A two-dimensional donor with Rashba and Dresselhaus couplings, in a Zeeman field

In effective atomic units, H = ½p² + 1.5σ_xp_y − ½σ_yp_x − 0.25σ_z − 1/r, with Pauli matrices σ. The Rashba and Dresselhaus constants are 1 and 0.5, with x along [110]. Enclose E, the lowest level with J_z = L_z + σ_z/2 ≡ 1/2 mod 2, in the 2D continuum.

Bounds, including intermediate ones, are rounded outwards (lower ones down, upper ones up). Gaps and percentages come from the printed numbers.

Without the attraction, H₀ has the lowest band ½p² − √((1.5p_y)² + (½p_x)² + 0.25²). At its minimum the spin makes an angle with the field whose cosine is 1/9, and the energy is E₀ = −1.5²/2 − 0.25²/4.5 = −41/36.

Absorbing the coupling into a matrix gauge field costs at most (0.25 + 2.25)/2, so the diamagnetic inequality gives E ≥ −2 − 1.25 − 0.25 = −3.5. Giving 0.285p² to the attraction puts its lowest level in this sector, n = 1/2, at −2/0.57. Then the band of H₀ − 0.285p² starts at −1.5²/0.86 − 0.43·0.25²/4.5 ≥ −2.623. Together, E ≥ −6.132. From above, the trial function e^(−λr) with n, m, spin = 1/2, 0, ↑ has ⟨H⟩ = 0.5λ² − 2λ − 0.25, and λ = 2 gives E ≤ −2.25.

To prove E ≥ ε, show that H − ε has no negative eigenvalue. For a share t of the kinetic energy, write H − ε = [t(p² + λ²)/2 − 1/r] + W. The bracket is diagonal in the Sturmians, which are Coulomb functions with the common exponent λ and ⟨1/r⟩ = 1. Its entries are tλn − 1, with n = radial nodes + |m| + ½, so only the first few are negative. If W ≥ 0, then W ≥ WP(PWP)⁻¹PW for any projector P (Aronszajn), and with P on a few Sturmians that leaves a finite matrix. For one function φ, with w = ⟨s, Wφ⟩ on each Sturmian s, the determinant changes sign, so that one negative eigenvalue is lifted, if ⟨φ, Wφ⟩ + Σw²/(tλn − 1) < 0. Sturmians left out of a table have w = 0.

Take t = 0.42, λ = 3 and ε = −3.94. Then the band of H₀ − 0.21p² starts at −1.5²/1.16 − 0.58·0.25²/4.5 ≥ −1.94772. That is at least ε + tλ²/2 = −2.05, so W ≥ 0. For the single Sturmian φ with n, m, spin = 1/2, 0, ↑,
  Wφ = [0.87/r − 0.56 + 1.5σ_xp_y − ½σ_yp_x − 0.25σ_z]φ.
The table has each operator's element between s and φ at λ = 1. By scaling, w is their sum with the weights −0.56/3 ≈ −0.18667, 1.5, −0.5 and −0.25/3 ≈ −0.083333, plus 0.87 for s = φ.
s (n, m, spin) | overlap | σ_xp_y | σ_yp_x | σ_z | w | tλn − 1 | w²/(tλn − 1)
1/2, 0, ↑ | 1/2 | 0 | 0 | 1/2 | 0.73500 | −0.37 | −1.4601
3/2, 0, ↑ | −1/2 | 0 | 0 | −1/2 | 0.13500 | 0.89 | 0.020478
3/2, 1, ↓ | 0 | √2/4 | −√2/4 | 0 | 0.70711 | 0.89 | 0.56180
3/2, −1, ↓ | 0 | −√2/4 | −√2/4 | 0 | −0.35355 | 0.89 | 0.14045
The last column and ⟨φ, Wφ⟩ = 0.73500 add up to −0.0024 < 0. That lifts the bracket's only negative entry, so E ≥ −3.94.

A mixture φ = Σ c·s does better, at t = 0.44, λ = 2.5 and ε = −3.41. Then the band of H₀ − 0.22p² starts at −1.5²/1.12 − 0.56·0.25²/4.5 ≥ −2.01671. That covers ε + tλ²/2 = −2.035. With ⟨X⟩ for ⟨s, Xφ⟩ at λ = 2.5,
  w = ⟨s, Wφ⟩ = 1.4·n·c + 0.285⟨1⟩ + 1.5⟨σ_xp_y⟩ − 0.5⟨σ_yp_x⟩ − 0.25⟨σ_z⟩.
s (n, m, spin) | c | ⟨1⟩ | ⟨σ_xp_y⟩ | ⟨σ_yp_x⟩ | ⟨σ_z⟩ | w | tλn − 1 | w²/(tλn − 1)
1/2, 0, ↑ | 10 | 2.0000 | −1.0607 | 0.35355 | 2.0000 | 5.3022 | −0.45 | −62.474
3/2, 0, ↑ | 0 | −2.0000 | 0 | 0 | −2.0000 | −0.070000 | 0.65 | 0.00754
3/2, 1, ↓ | −2 | −1.2000 | 3.5355 | −3.5355 | 1.2000 | 2.2290 | 0.65 | 7.6438
3/2, −1, ↓ | 1 | 0.60000 | −3.5355 | −3.5355 | −0.60000 | −1.1145 | 0.65 | 1.9109
5/2, 0, ↑ | 0 | 0 | 1.0607 | −0.35355 | 0 | 1.7678 | 1.75 | 1.7858
5/2, 1, ↓ | 0 | 0.69282 | 0 | 0 | −0.69282 | 0.37066 | 1.75 | 0.0785
5/2, −1, ↓ | 0 | −0.34641 | 0 | 0 | 0.34641 | −0.18533 | 1.75 | 0.0196
5/2, 2, ↑ | 0 | 0 | −1.7321 | −1.7321 | 0 | −1.7321 | 1.75 | 1.7144
5/2, −2, ↑ | 0 | 0 | −0.86603 | 0.86603 | 0 | −1.7321 | 1.75 | 1.7144
Here Σ cw = 47.45 and the last column sums to −47.60. Their total is negative, so E ≥ −3.41.

Now P takes all Sturmians with n ≤ N. The upper bound is Rayleigh–Ritz's in the same shells, with its own λ, and both are checked in interval arithmetic.
N | functions | λ | t | lower | upper | gap/binding | seconds, given λ
1/2 | 1 | 2.8 | 0.45 | −3.94 | −2.2 | 0.79 | 0.009
3/2 | 4 | 2.6 | 0.42 | −3.405 | −3.19 | 0.098 | 0.009
5/2 | 9 | 2.6 | 0.41 | −3.340 | −3.307 | 0.015 | 0.009
9/2 | 25 | 2.6 | 0.41 | −3.32853 | −3.32804 | 2.2e-4 | 0.01
13/2 | 49 | 2.6 | 0.41 | −3.3283789 | −3.3283724 | 3.0e-6 | 0.01
19/2 | 100 | 2.6 | 0.41 | −3.3283769182 | −3.3283769101 | 3.7e-9 | 0.02
The binding energy obeys 2.1894880212 ≤ E₀ − E ≤ 2.1894880294, and relative gaps use its lower end. The earlier lower bounds fall short of the best upper one by 7.8% (diamagnetic inequality), 128% (shared kinetic energy), 28% (one-function projection) and 3.7% (mixture).

Perturbation theory from −2 adds −0.25 at first order, and −1.25 (|m| = 1) at second order. Its total, −3.500, is below the best lower bound by 7.8% of the binding energy.

Keeping only the lowest angular momenta, at N = 9/2 and the same λ, with t searched afresh:
max abs(m) | its weight in ψ at N = 19/2 (uncertified) | lower | upper
0 | 0.7664 | −3.89 | −2.2
1 | 0.2075 | −3.386 | −3.231
2 | 0.0232 | −3.3359 | −3.316
3 | 0.0026 | −3.32904 | −3.3270

The best Ritz function's moments (uncertified), with the first trial's in brackets, are ⟨1/r⟩ ≈ 4.18 (4.00), ⟨r⟩ ≈ 0.471 (0.500), ⟨σ_xp_y⟩ ≈ −1.37 (0), ⟨σ_yp_x⟩ ≈ 0.269 (0) and ⟨σ_z⟩ ≈ 0.580 (1.00).

Varying a factor on the coupling:
factor | E₀ | binding at least | at most
0.3 | −0.25 | 2.0953 | 2.0954
0.7 | −0.5796 | 2.1944 | 2.1945
1 | −41/36 | 2.1894 | 2.1895
1.4 | −2.212 | 2.1730 | 2.1731
So the binding energy isn't monotonic in it.

The sector's lowest level of H + gσ_z is concave in g, and its slope is the mean ⟨σ_z⟩. So the chords between lower bounds at ±g and E ≤ −3.3283769101 enclose that mean.
g | lower at g | lower at −g | mean ≥ | ≤
0.07 | −3.2884446034 | −3.3695880840 | 0.570 | 0.589
0.007 | −3.3243251286 | −3.3324414946 | 0.5788 | 0.5807
0.0008 | −3.3279132082 | −3.3288407952 | 0.57962 | 0.57986